Conditions for an energy difference from 2-RDM bounds: 6 electrons in 5 orbitals of carbamic acid with its C–O4 bond stretched to 1.90 Å

Carbamic acid (CH₃NO₂, SMILES NC(=O)O, with its heavy atoms numbered from the left), with its C–O4 bond stretched from 1.35 to 1.90 Å. It lies in the xy plane. Bond lengths in Å: C–O3 1.20. We keep 6 electrons in 5 atom-centred combinations of RHF/6-31G orbitals, and freeze the other 26. They are 1 = pz(C), 2 = pz(O3), 3 = p(O3), 4 = sp(C→O4), 5 = sp(O4→C).

H = Σ h_pq E_pq + ½ Σ (pq|rs)(E_pq E_rs − δ_qr E_ps), where E_pq = a_p†a_q + b_p†b_q, and a and b annihilate up and down electrons. Our bounds are for this finite model, defined by these rounded integrals, with h_pq = h_qp, (pq|rs) = (qp|rs) = (rs|pq) and all others zero. All energies are in millihartree.
h11 = −2159, h22 = −2952, h33 = −2958, h44 = −2405, h55 = −1991, h12 = −184, h34 = −120, h45 = −177
(11|11) = 606, (11|22) = 359, (11|33) = 352, (11|44) = 574, (11|55) = 295, (22|22) = 802, (22|33) = 716, (22|44) = 349, (22|55) = 206, (33|33) = 790, (33|44) = 356, (33|55) = 211, (44|44) = 725, (44|55) = 382, (55|55) = 815
(12|12) = 6, (13|13) = 2, (14|14) = 49, (15|15) = 2, (23|23) = 40, (24|24) = 1, (34|34) = 5, (35|35) = 1, (45|45) = 10
(11|12) = −1, (11|34) = −2, (11|35) = −2, (11|45) = −9, (22|34) = −3, (22|35) = 10, (22|45) = −8, (33|34) = −3, (33|35) = 11, (33|45) = −8, (44|12) = −2, (44|34) = −11, (44|35) = −2, (44|45) = 3, (55|12) = −3, (55|34) = −10, (55|35) = 13, (55|45) = −7
(12|34) = 3, (12|35) = −1, (13|14) = −2, (13|15) = −1, (13|24) = 1, (14|15) = 1, (14|23) = 3, (14|24) = −2, (23|25) = 1, (34|35) = −1, (34|45) = −2, (35|45) = −1

Let Δ be the energy of the lowest doublet with 5 electrons less that of the lowest singlet with 6, which is an ionization energy within these orbitals. The difference of two lower bounds only estimates Δ. A rigorous window takes each lower bound against the other state's upper bound, so its width is the sum of the two gaps. Which conditions narrow it? The variational 2-RDM (two-electron reduced density matrix) lower bound, or bootstrap, is a semidefinite program. Its unknowns are the one- and two-body moments (expectation values), and it minimizes ⟨H⟩ under conditions that the true state meets. The moments that it finds, the minimizer, need not be those of any state. They can be taken real, and averaged over spin rotations and the changes of orbitals' signs that leave H unchanged. For an open shell, averaging over rotations makes the program smaller but the bound weaker. We start with the sum rules ⟨N⟩ = 6, ⟨E_pq N⟩ = 6⟨E_pq⟩ and ⟨S²⟩ = 0 for the singlet, or ⟨N⟩ = 5, ⟨E_pq N⟩ = 5⟨E_pq⟩ and ⟨S²⟩ = ¾ for the doublet, and with ⟨O†O⟩ ≥ 0 for every O that removes two electrons (the P condition), adds two (Q) or moves one (G). At each step we try further conditions, going on to larger ones, up to a limit, if none gains much. We shortlist them by their results, and from that list keep for both states the cheapest that narrows the window at least two thirds as much as the best. Where a cost differs between the states we give the larger.

For orbital 1, say, α1 = a1†a1, β1 = b1†b1, α1′ = 1 − α1, n1 = E11, m1 = 2 − n1, q1 = n1 − 1, S1 is its spin, and s1 projects on single occupation. Numbers are computed in floating point unless they are called proved. Proved bounds are rounded outwards. Unproved energies and gains can be off by 1 in their last digit, as we round them so that they add up. Working uses the printed numbers, an expectation value given without working uses the unrounded moments, and a 0 may be a small number rounded.

The upper bounds come from trial states. Their main configurations are given as the number of electrons in each orbital, with their weights rounded down.
With 6 electrons, the lowest singlet eigenvector is at −9925.270, with 11211 27.5%, 02211 20.2%, 11202 13.9%, 02202 8.7%, 02112 7.0%, 02121 6.9%.
With 5 electrons, the lowest doublet eigenvector is at −9479.858, with 02111 42.4%, 11111 18.8%, 02120 7.7%, 02102 6.6%, 11201 6.1%, 02201 3.8%.
They put Δ at 445.412.

Step 1. P, Q and G leave gaps of 1.650 and 11.111. So the difference of the two lower bounds has an error of −9.461, and the window on Δ has width 12.761.

We look at the singlet. We show a few of the moments, rounded, in units of 10⁻⁴. We mostly pick ones that differ a lot from the trial state's, or that a test below depends on.
moment | meaning | trial state | minimizer
s1 | pz(C) singly occupied | 5063 | 5121
s2 | pz(O3) singly occupied | 5063 | 5108
S1·S5 | spin correlation of pz(C) and sp(O4→C) | −132 | −229
S2·S4 | spin correlation of pz(O3) and sp(C→O4) | −157 | −259
S2·S5 | spin correlation of pz(O3) and sp(O4→C) | 123 | 216
E53 | an electron from p(O3) to sp(O4→C) | −3482 | −3492
E41² | a pair from pz(C) to sp(C→O4) | −100 | −177
Against the trial state, the minimizer changes the terms of H that move no electrons by −2.71. Among the others, it saves most on moving a pair from pz(C) to sp(C→O4) (−0.38), then an electron from p(O3) to sp(O4→C) (−0.17).

To find the numbered tests, we scan thousands of simple inequalities at the minimizer, and pick a few that it breaks, favouring short ones with a large estimated gain. For contrast, we sometimes add one that it meets.

(1) X = q1 + q2, the electrons in pz(C) and pz(O3) less 2, takes integer values, so X² ≥ X.
⟨X⟩ = ⟨q1 + q2⟩ = −4135 + 4162 = 27
⟨X²⟩ = ⟨2 − s1 − s2 + 2 q1q2⟩ = 20000 − 5121 − 5108 + 2(−4882) = 7
⟨½X(X − 1)⟩ = ½(7) − ½(27) = −10, which is impossible. The trial state gives 3.3. Mixing in 10/13.3 ≈ 75% of the trial state would repair it, so alone it can close at most that much of the gap.

We look at the doublet.
moment | meaning | trial state | minimizer
S1·S4 | spin correlation of pz(C) and sp(C→O4) | 107 | 245
S2·S3 | spin correlation of pz(O3) and p(O3) | 150 | 268
S2·S5 | spin correlation of pz(O3) and sp(O4→C) | 99 | 199
S4·S5 | spin correlation of sp(C→O4) and sp(O4→C) | −3913 | −4056
E43 | an electron from p(O3) to sp(C→O4) | 4880 | 4967
Against the trial state, the minimizer changes the terms of H that move no electrons by −10.31. Among the others, it saves most on moving an electron from p(O3) to sp(C→O4) (−2.48), then an electron from p(O3) to sp(O4→C) (−1.07), then a pair from sp(C→O4) to pz(C) (−0.86).

Erdahl's T1 condition is ⟨O†O + OO†⟩ ≥ 0 for any sum O of products of three annihilators. The three-body terms cancel.
(2) This tests the spins and occupations of pz(C), pz(O3) and sp(O4→C) with the T1 operators u = a1a2b5, v = a1b2a5 and w = b1a2a5, writing (u,v) for ⟨u†v + vu†⟩.
(u,u) = ⟨α1α2β5 + α1′α2′β5′⟩ = ⟨α2′ − α1α2′ + α1β5 − α2′β5⟩ = 1984 − 1941 + 961 − 1032 = −28, which is already impossible
(v,v) = ⟨α1β2α5 + α1′β2′α5′⟩ = ⟨β2′ − α1β2′ + α1α5 − β2′α5⟩ = 1984 − 164 + 923 − 1032 = 1711
(w,w) = ⟨β1α2α5 + β1′α2′α5′⟩ = ⟨α2′ − β1α2′ + β1α5 − α2′α5⟩ = 1984 − 164 + 961 − 899 = 1882
(u,v) = ⟨−a2†b5†b2a5⟩ = 133
(u,w) = ⟨−a1†b5†b1a5⟩ = −38
(v,w) = ⟨−a1†b2†b1a2⟩ = −1777
For O = 2u − v − w, (O,O) = 4(−28) + 1711 + 1882 − 4(133) − 4(−38) + 2(−1777) = −453, which is impossible. The trial state gives 47.

(3) W = 8 S1·S2 + 3 S1·S3 vanishes unless pz(C) has an unpaired electron. If only orbital 2 has one too, W ≥ −6, and if only 3 has, W ≥ −9/4. If both have, W is 11/4 in the quartet and −25/4 or ¾ in the doublets. So W ≥ −(25/4) s1.
⟨(25/4) s1 + 8 S1·S2 + 3 S1·S3⟩ = (25/4)(3584) + 8(−2666) + 3(−283) = 223, so it holds. The trial state gives 472.

(4) X = α3 + α4 + α5 − 1 takes integer values, so X(X − 1) ≥ 0.
⟨½X(X − 1)⟩ = ⟨1 − α3 − α4 − α5 + α3α4 + α3α5 + α4α5⟩ = 10000 − 5528 − 4652 − 4860 + 1515 + 3045 + 421 = −59, which is impossible. The trial state gives 4.4.

Braces limit O to some orbitals. Three sets in braces give the orbitals for each of O's three factors. We can ask that a few orbitals have a positive reduced density matrix, with only the electron numbers and spins that the other orbitals can complete. Its higher moments are new unknowns, shared with any other condition on those orbitals.
A condition's cost is its number of Lagrange multipliers: one for an equation or inequality, and r(r + 1)/2 for each spin block with r rows, which makes 1000 for P, Q and G. Its gain is the rise in the bound when we add it and solve again.
To search for good orbitals for a type of condition, we estimate the gains of many choices for one state, solve with up to three of the most promising, and list the best for that state. Other candidates may just take the orbitals of a numbered test. In all we solve with 15 conditions, and list 11.
condition | cost | singlet's gain | doublet's gain | error | width
(1) alone | 1 | 0.050 | 0.000 | −9.511 | 12.711
(4) alone | 1 | 0.000 | 0.838 | −8.623 | 11.923
(2) with any coefficients | 6 | 0.000 | 0.843 | −8.618 | 11.918
(1) for every choice of orbitals | 10 | 0.050 | 0.000 | −9.511 | 12.711
(4) for every choice of orbitals | 10 | 0.000 | 1.014 | −8.447 | 11.747
T1 on {3,4,5} | 37 | 0.246 | 3.061 | −6.646 | 9.454
T1 on {3}{1,4}{2,3,5} | 65 | 0.000 | 2.470 | −6.991 | 10.291
density matrix of {1,2,5} | 103 | 0.367 | 1.319 | −8.509 | 11.075
density matrix of {3,4,5} | 103 | 0.397 | 4.140 | −5.718 | 8.224
density matrices of {1,2,4} and {3,4,5} | 206 | 0.937 | 5.482 | −4.916 | 6.342
density matrices of {1,2,5} and {3,4,5} | 206 | 0.666 | 4.925 | −5.202 | 7.170
We keep the density matrix of {3,4,5}, and the gaps become 1.253 and 6.971.

Step 2. The doublet has the larger gap.
moment | meaning | trial state | minimizer
S1·S2 | spin correlation of pz(C) and pz(O3) | −2483 | −2638
S1·S4 | spin correlation of pz(C) and sp(C→O4) | 107 | 275
S2·S4 | spin correlation of pz(O3) and sp(C→O4) | −115 | −290
S2·S5 | spin correlation of pz(O3) and sp(O4→C) | 99 | 254
E14² | a pair from sp(C→O4) to pz(C) | −114 | −341

T2 is like T1, but for products of a creator followed by two annihilators. The negative eigenvalues of the whole T1 matrix, over spin orbitals, add up to −994 in those units, with most weight on products of the orbitals 125 (14%), 123 (10%), 124 (9%) and 245 (9%). Those of T2 add up to −4062, led by 4†12 (6%), 5†12 (6%), 1†12 (5%) and 3†12 (5%).

(5) This tests the amplitude for moving two electrons from sp(C→O4) and sp(O4→C) to pz(C) with the T2 operators u = a5†a1a2, v = b1†a2b4 and w = b5†b1a2.
(u,u) = ⟨α1α2α5′ + α1′α2′α5⟩ = ⟨α1 − α1α2′ − α1α5 + α2′α5⟩ = 1915 − 1913 − 851 + 832 = −17, which is already impossible
(v,v) = ⟨β1′α2β4 + β1α2′β4′⟩ = ⟨β4 + β1α2′ − β1β4 − α2′β4⟩ = 4677 + 154 − 840 − 652 = 3339
(w,w) = ⟨β1α2β5′ + β1′α2′β5⟩ = ⟨β1 − β1α2′ − β1β5 + α2′β5⟩ = 1915 − 154 − 851 + 1001 = 1911
(u,v) = ⟨−a1†b1†b4a5⟩ = 211
(u,w) = ⟨a1†b5†b1a5⟩ = 132
(v,w) = 0
For O = 19u − v − w, (O,O) = 361(−17) + 3339 + 1911 − 38(211) − 38(132) + 2(0) = −13921, which is impossible. The trial state gives 3585. So alone it can close at most 13921/17506 ≈ 80% of the gap.

(6) This tests the spins and occupations of pz(C), pz(O3) and sp(O4→C) with the T1 operators u = a1a2b5 and v = b1a2a5.
(u,u) = ⟨α1α2β5 + α1′α2′β5′⟩ = ⟨α2′ − α1α2′ + α1β5 − α2′β5⟩ = 1916 − 1913 + 982 − 1001 = −16, which is already impossible
(v,v) = ⟨β1α2α5 + β1′α2′α5′⟩ = ⟨α2′ − β1α2′ + β1α5 − α2′α5⟩ = 1916 − 154 + 982 − 832 = 1912
(u,v) = ⟨−a1†b5†b1a5⟩ = −132
For O = 18u + v, (O,O) = 324(−16) + 1912 + 36(−132) = −8024, which is impossible. The trial state gives 1589.

Doublet or quartet limits O to that spin.
We solve with 14 conditions, and list 7.
condition | cost | singlet's gain | doublet's gain | error | width
(5) alone | 1 | 0.000 | 0.451 | −5.267 | 7.773
T1 on {1}{2}{5} | 4 | 0.005 | 0.316 | −5.407 | 7.903
T1 on {1,2,3} | 37 | 0.003 | 0.594 | −5.127 | 7.627
T1 on {1,2,5} | 37 | 0.018 | 0.430 | −5.306 | 7.776
quartet T2 on {1,2,3} | 45 | 0.000 | 0.430 | −5.288 | 7.794
density matrix of {1,2,3} | 103 | 0.090 | 2.591 | −3.217 | 5.543
T1 on {2}{1,2,4}{1,3,4,5} | 151 | 0.259 | 1.481 | −4.496 | 6.484
We keep the density matrix of {1,2,3}, and the gaps become 1.163 and 4.380.

Step 3. The doublet has the larger gap.
moment | meaning | trial state | minimizer
n1m2 | electrons in pz(C) times holes in pz(O3) | 3981 | 4105
S1·S4 | spin correlation of pz(C) and sp(C→O4) | 107 | 251
S2·S4 | spin correlation of pz(O3) and sp(C→O4) | −115 | −261
E14² | a pair from sp(C→O4) to pz(C) | −114 | −262
E51E42 | electrons from pz(C) to sp(O4→C) and from pz(O3) to sp(C→O4) | 59 | 185

(7) This tests the amplitude for moving two electrons from pz(C) and pz(O3) to sp(C→O4) and sp(O4→C) with the T1 operators u = a1a2a3 and v = a3a4a5.
(u,u) = ⟨α1α2α3 + α1′α2′α3′⟩ = ⟨α2′ − α1α2′ + α1α3 − α2′α3⟩ = 1881 − 1871 + 1111 − 1121 = 0
(v,v) = ⟨α3α4α5 + α3′α4′α5′⟩ = ⟨1 − α3 − α4 − α5 + α3α4 + α3α5 + α4α5⟩ = 10000 − 5462 − 4675 − 4865 + 1545 + 3027 + 431 = 1
(u,v) = ⟨a4†a5†a2a1⟩ = −22
For O = u + v, (O,O) = 0 + 1 + 2(−22) = −43, which is impossible. The trial state gives 2.9.

(8) This tests the amplitude for moving a pair from sp(C→O4) to pz(C) with the T2 operators u = a4†a1a2, v = b4†a1b2 and w = b1†a2b4.
(u,u) = ⟨α1α2α4′ + α1′α2′α4⟩ = ⟨α1 − α1α2′ − α1α4 + α2′α4⟩ = 1878 − 1871 − 814 + 820 = 13
(v,v) = ⟨α1β2β4′ + α1′β2′β4⟩ = ⟨α1 − α1β2′ − α1β4 + β2′β4⟩ = 1878 − 181 − 647 + 820 = 1870
(w,w) = ⟨β1′α2β4 + β1α2′β4′⟩ = ⟨β4 + β1α2′ − β1β4 − α2′β4⟩ = 4675 + 181 − 814 − 646 = 3396
(u,v) = ⟨a2†b4†b2a4⟩ = 174
(u,w) = ⟨−a1†b1†b4a4⟩ = 131
(v,w) = 0
For O = 20u − 2v − w, (O,O) = 400(13) + 4(1870) + 3396 − 80(174) − 40(131) + 4(0) = −3084, which is impossible. The trial state gives 6611.

T2′ extends T2 by letting each of its two squares add its own single annihilators, on any of the same orbitals, to O.
We solve with 26 conditions, and list 10. From a long list like this one we also drop some at random, but never the best of all for that state.
condition | cost | singlet's gain | doublet's gain | error | width
(7) alone | 1 | 0.000 | 0.029 | −3.188 | 5.514
(7) with any coefficients | 3 | 0.000 | 0.029 | −3.188 | 5.514
(8) with any coefficients | 6 | 0.038 | 0.028 | −3.227 | 5.477
quartet T2 on {1,2,4} | 45 | 0.133 | 0.034 | −3.316 | 5.376
density matrices of {1,2,4} and {1,2,5} | 206 | 0.466 | 0.740 | −2.943 | 4.337
quartet T2 on {1,2,4,5} | 300 | 0.364 | 0.120 | −3.461 | 5.059
density matrices of {1,2,4}, {1,2,5}, {1,3,4} and {1,3,5} | 412 | 0.682 | 1.450 | −2.449 | 3.411
T2′ on {1,3,4,5}†{2}{1,2,4} | 501 | 0.274 | 0.308 | −3.183 | 4.961
all of T1 | 875 | 0.707 | 1.517 | −2.407 | 3.319
T2 on {1,3,4,5}†{1,2}{1,2,4,5} | 1386 | 0.407 | 0.570 | −3.054 | 4.566
We keep the density matrices of {1,2,4}, {1,2,5}, {1,3,4} and {1,3,5}, and the gaps become 0.481 and 2.930.

Step 4. The doublet has the larger gap.
moment | meaning | trial state | minimizer
S1·S4 | spin correlation of pz(C) and sp(C→O4) | 107 | 205
S2·S4 | spin correlation of pz(O3) and sp(C→O4) | −115 | −215
S2·S5 | spin correlation of pz(O3) and sp(O4→C) | 99 | 165
E54 | an electron from sp(C→O4) to sp(O4→C) | 7432 | 7451
E14² | a pair from sp(C→O4) to pz(C) | −114 | −187

We solve with 6 conditions, and list 4.
condition | cost | singlet's gain | doublet's gain | error | width
doublet T2 on {1,2}†{3,4,5}{3,4,5} | 171 | 0.008 | 0.067 | −2.390 | 3.336
quartet T2 on {1,2,3,4} | 300 | 0.001 | 0.000 | −2.450 | 3.410
density matrices of {1,4,5}, {2,3,4} and {2,3,5} | 309 | 0.112 | 1.172 | −1.389 | 2.127
all of T1 | 875 | 0.157 | 0.727 | −1.879 | 2.527
We keep the density matrices of {1,4,5}, {2,3,4} and {2,3,5}, and the gaps become 0.369 and 1.758.

Step 5. The doublet has the larger gap.
moment | meaning | trial state | minimizer
S1·S4 | spin correlation of pz(C) and sp(C→O4) | 107 | 182
S2·S4 | spin correlation of pz(O3) and sp(C→O4) | −115 | −192
S3·S5 | spin correlation of p(O3) and sp(O4→C) | 1361 | 1342
E54 | an electron from sp(C→O4) to sp(O4→C) | 7432 | 7440
E31E42 | electrons from pz(C) to p(O3) and from pz(O3) to sp(C→O4) | 96 | 160

(9) This tests the amplitude for moving two electrons from pz(C) and pz(O3) to p(O3) and sp(C→O4) with the T1 operators u = a3a4a5 and v = a1a2a5.
(u,u) = ⟨α3α4α5 + α3′α4′α5′⟩ = ⟨1 − α3 − α4 − α5 + α3α4 + α3α5 + α4α5⟩ = 10000 − 5519 − 4660 − 4864 + 1557 + 3054 + 432 = 0
(v,v) = ⟨α1α2α5 + α1′α2′α5′⟩ = ⟨α2′ − α1α2′ + α1α5 − α2′α5⟩ = 1894 − 1839 + 858 − 878 = 35
(u,v) = ⟨a3†a4†a2a1⟩ = 15
For O = 4u − v, (O,O) = 16(0) + 35 − 8(15) = −85, which is impossible. The trial state gives 45.

We solve with 6 conditions, and list 5.
condition | cost | singlet's gain | doublet's gain | error | width
T1 on {5}{1,3}{2,4} | 46 | 0.000 | 0.046 | −1.343 | 2.081
all of T1 | 875 | 0.098 | 0.436 | −1.051 | 1.593
quartet T2 | 1275 | 0.096 | 0.027 | −1.458 | 2.004
T2′ on {1,2,3,4,5}†{1,2,4}{1,4,5} | 3705 | 0.202 | 0.162 | −1.429 | 1.763
doublet T2 | 7875 | 0.355 | 0.487 | −1.257 | 1.285
We keep doublet T2, and the gaps become 0.014 and 1.271.

For comparison, P, Q and G would leave 0.508 and 3.979 with all of T1 at a cost of 875, or 0.016 and 0.812 with all of T2′ at a cost of 10455.

For the member of the multiplet with Sz = S, which S₊ annihilates, instead of the average over rotations, P, Q and G alone would cost 2795 and leave an energy gap of 3.436 for the doublet.

For the conditions that we kept, the Lagrange multipliers write H as a constant plus terms with nonnegative expectation values (a sum-of-squares certificate, too long to print). Rounding them and the trial states, checking in exact arithmetic and rounding the result outwards proves −9925.285 ≤ E(singlet) ≤ −9925.269 and −9481.130 ≤ E(doublet) ≤ −9479.858.
So 444.139 ≤ Δ ≤ 445.427.